Casimir bounds for a Heisenberg magnet on a ring of seven sites

Site i has spin sᵢ and spin vector Sᵢ (ħ = 1). Enclose the lowest eigenvalue E₀ of
  (a) H = S₁·S₂ + S₁·S₇ + S₂·S₃ + S₃·S₄ + S₄·S₅ + S₅·S₆ + S₆·S₇, with all spins 1/2
  (b) H = 5S₁·S₂ + 2S₁·S₇ + 2S₂·S₃ + 2S₃·S₄ + 5S₄·S₅ + 5S₅·S₆ + 2S₆·S₇, with all spins 1
  (c) H = 2S₁·S₂ + 3S₁·S₇ + S₂·S₃ + 3S₃·S₄ + 3S₄·S₅ + 3S₅·S₆ + 3S₆·S₇, with all spins 1/2

Bounds are rounded outwards (lower ones down, upper ones up). Percentages come from the rounded numbers as printed.

(a) Giving each term its own lowest eigenvalue, E₀ ≥ −21/4. Larger blocks can do better, and the addition of angular momenta solves some of them.

If the spins of two groups of sites add up to p ≥ q, the scalar product of their spin vectors is at least −q(p + 1). Allowing stars (a site with some of its neighbours), write H as the sum of the left sides in
  (1/2)S₁·(S₂ + S₇) ≥ −(1/2)·(1/2)·2 = −1/2
  (1/2)S₂·(S₁ + S₃) ≥ −1/2
  (1/2)S₃·(S₂ + S₄) ≥ −1/2
  (1/2)S₄·(S₃ + S₅) ≥ −1/2
  (1/2)S₅·(S₄ + S₆) ≥ −1/2
  (1/2)S₆·(S₅ + S₇) ≥ −1/2
  (1/2)S₇·(S₁ + S₆) ≥ −1/2
The shared terms add up: 1/2 + 1/2 = 1 for S₁·S₂, S₁·S₇, S₂·S₃, S₃·S₄, S₄·S₅, S₅·S₆, S₆·S₇. So E₀ ≥ −7/2 = −3.5.

For an upper bound, take a + b − c + d, where a = (1,2)(3,4)(5,6), b = (1,2)(4,5)(6,7), c = (1,2)(3,4)(6,7), d = (1,7)(3,4)(5,6) are products of singlets (↑↓ − ↓↑)/√2, with the free spin up. Between two of them, Sᵢ·Sⱼ is −3/4 or 3/4 times the overlap if their bonds link i to j in an odd or even number of steps, and otherwise 0. So
  ⟨a|H|a⟩ = (3/4)(−1 − 1 − 1) = −9/4
  ⟨a|b⟩ = 1/4, ⟨a|H|b⟩ = (3/16)(−1 − 1 − 1 − 1 − 1) = −15/16
  ⟨a|c⟩ = −1/2, ⟨a|H|c⟩ = (−3/8)(−1 − 1 − 1 − 1) = 3/2
  ⟨a|d⟩ = 1/2, ⟨a|H|d⟩ = (3/8)(−1 − 1 − 1 − 1) = −3/2
  ⟨b|H|b⟩ = (3/4)(−1 − 1 − 1) = −9/4
  ⟨b|c⟩ = −1/2, ⟨b|H|c⟩ = (−3/8)(−1 − 1 − 1 − 1) = 3/2
  ⟨b|d⟩ = 1/8, ⟨b|H|d⟩ = (3/32)(−1 − 1 + 1 − 1 − 1 − 1 − 1) = −15/32
  ⟨c|H|c⟩ = (3/4)(−1 − 1 − 1) = −9/4
  ⟨c|d⟩ = −1/4, ⟨c|H|d⟩ = (−3/16)(−1 − 1 − 1 − 1 − 1) = 15/16
  ⟨d|H|d⟩ = (3/4)(−1 − 1 − 1) = −9/4
and ⟨H⟩ = [−9/4 + 2·(−15/16) − 2·(3/2) + 2·(−3/2) − 9/4 − 2·(3/2) + 2·(−15/32) − 9/4 − 2·(15/16) − 9/4]/[1 + 2·(1/4) − 2·(−1/2) + 2·(1/2) + 1 − 2·(−1/2) + 2·(1/8) + 1 − 2·(−1/4) + 1] = −11/4 = −2.75.

Hence −3.5 ≤ E₀ ≤ −2.75, a gap of 27% of the trial energy's depth below the spectrum's mean (at 0). Numerically (uncertified) E₀ ≈ −2.8552, so the lower bound has 86% of the slack.

(b) Term by term, E₀ ≥ −46.

Allowing stars, write H as the sum of the left sides in
  S₁·S₂ ≥ −1·2 = −2
  2S₁·(S₂ + S₇) ≥ −2·1·3 = −6
  2S₂·(S₁ + S₃) ≥ −6
  2S₄·(S₃ + S₅) ≥ −6
  3S₅·(S₄ + S₆) ≥ −3·1·3 = −9
  2S₆·(S₅ + S₇) ≥ −6
Here 1 + 2 + 2 = 5 for S₁·S₂; 2 + 3 = 5 for S₄·S₅; 3 + 2 = 5 for S₅·S₆. So E₀ ≥ −35.

For an upper bound, take the state with
  S₃ + S₅ + S₇ (spin 3) and S₄ + S₆ (spin 2) coupled to spin 1 up, with scalar product −8 and ⟨S₃ᶻ⟩ = ⟨S₅ᶻ⟩ = ⟨S₇ᶻ⟩ = 2/3, ⟨S₄ᶻ⟩ = ⟨S₆ᶻ⟩ = −1/2
  the singlet S₁·S₂ = −2
In a group of sites at its largest spin p, Sᵢ acts as sᵢ/p times the group's spin, and an inner bond gives sᵢsⱼ. The moments follow from a rule: if spins p and q are coupled to total spin S with Sᶻ = S, the first has the mean z component [S(S+1) + p(p+1) − q(q+1)]/(2S + 2). A bond between separate factors of the state gives ⟨Sᵢᶻ⟩⟨Sⱼᶻ⟩. This gives ⟨H⟩ = 5·(−2) + 2·(−4/3) + 5·(−4/3) + 5·(−4/3) + 2·(−4/3) = −86/3 ≤ −28.6666.

Hence −35 ≤ E₀ ≤ −28.6666, a gap of 22% of the trial energy's depth below the spectrum's mean (at 0). Numerically E₀ ≈ −32.0943, so the upper bound has 54% of the slack.

(c) Term by term, E₀ ≥ −27/2.

Allowing stars, write H as the sum of the left sides in
  2S₁·(S₂ + S₇) ≥ −2·(1/2)·2 = −2
  S₃·(S₂ + S₄) ≥ −(1/2)·2 = −1
  2S₄·(S₃ + S₅) ≥ −2
  S₅·(S₄ + S₆) ≥ −1
  2S₆·(S₅ + S₇) ≥ −2
  S₇·(S₁ + S₆) ≥ −1
Here 2 + 1 = 3 for S₁·S₇, S₄·S₅, S₆·S₇; 1 + 2 = 3 for S₃·S₄, S₅·S₆. So E₀ ≥ −9.

For an upper bound, take 2a + 3b + 2c − 2d, where a = (1,2)(3,4)(5,6), b = (1,7)(3,4)(5,6), c = (1,2)(4,5)(6,7), d = (1,2)(3,4)(6,7). Between two of them, Sᵢ·Sⱼ is −3/4 or 3/4 times the overlap if their bonds link i to j in an odd or even number of steps, and otherwise 0. So
  ⟨a|H|a⟩ = (3/4)(−2 − 3 − 3) = −6
  ⟨a|b⟩ = 1/2, ⟨a|H|b⟩ = (3/8)(−2 − 3 − 3 − 3) = −33/8
  ⟨a|c⟩ = 1/4, ⟨a|H|c⟩ = (3/16)(−2 − 3 − 3 − 3 − 3) = −21/8
  ⟨a|d⟩ = −1/2, ⟨a|H|d⟩ = (−3/8)(−2 − 3 − 3 − 3) = 33/8
  ⟨b|H|b⟩ = (3/4)(−3 − 3 − 3) = −27/4
  ⟨b|c⟩ = 1/8, ⟨b|H|c⟩ = (3/32)(−2 − 3 + 1 − 3 − 3 − 3 − 3) = −3/2
  ⟨b|d⟩ = −1/4, ⟨b|H|d⟩ = (−3/16)(−2 − 3 − 3 − 3 − 3) = 21/8
  ⟨c|H|c⟩ = (3/4)(−2 − 3 − 3) = −6
  ⟨c|d⟩ = −1/2, ⟨c|H|d⟩ = (−3/8)(−2 − 3 − 3 − 3) = 33/8
  ⟨d|H|d⟩ = (3/4)(−2 − 3 − 3) = −6
and ⟨H⟩ = [4·(−6) + 12·(−33/8) + 8·(−21/8) − 8·(33/8) + 9·(−27/4) + 12·(−3/2) − 12·(21/8) + 4·(−6) − 8·(33/8) + 4·(−6)]/[4 + 12·(1/2) + 8·(1/4) − 8·(−1/2) + 9 + 12·(1/8) − 12·(−1/4) + 4 − 8·(−1/2) + 4] = −1275/166 ≤ −7.6807.

Hence −9 ≤ E₀ ≤ −7.6807, a gap of 17% of the trial energy's depth below the spectrum's mean (at 0). Numerically E₀ ≈ −7.8833, so the lower bound has 85% of the slack.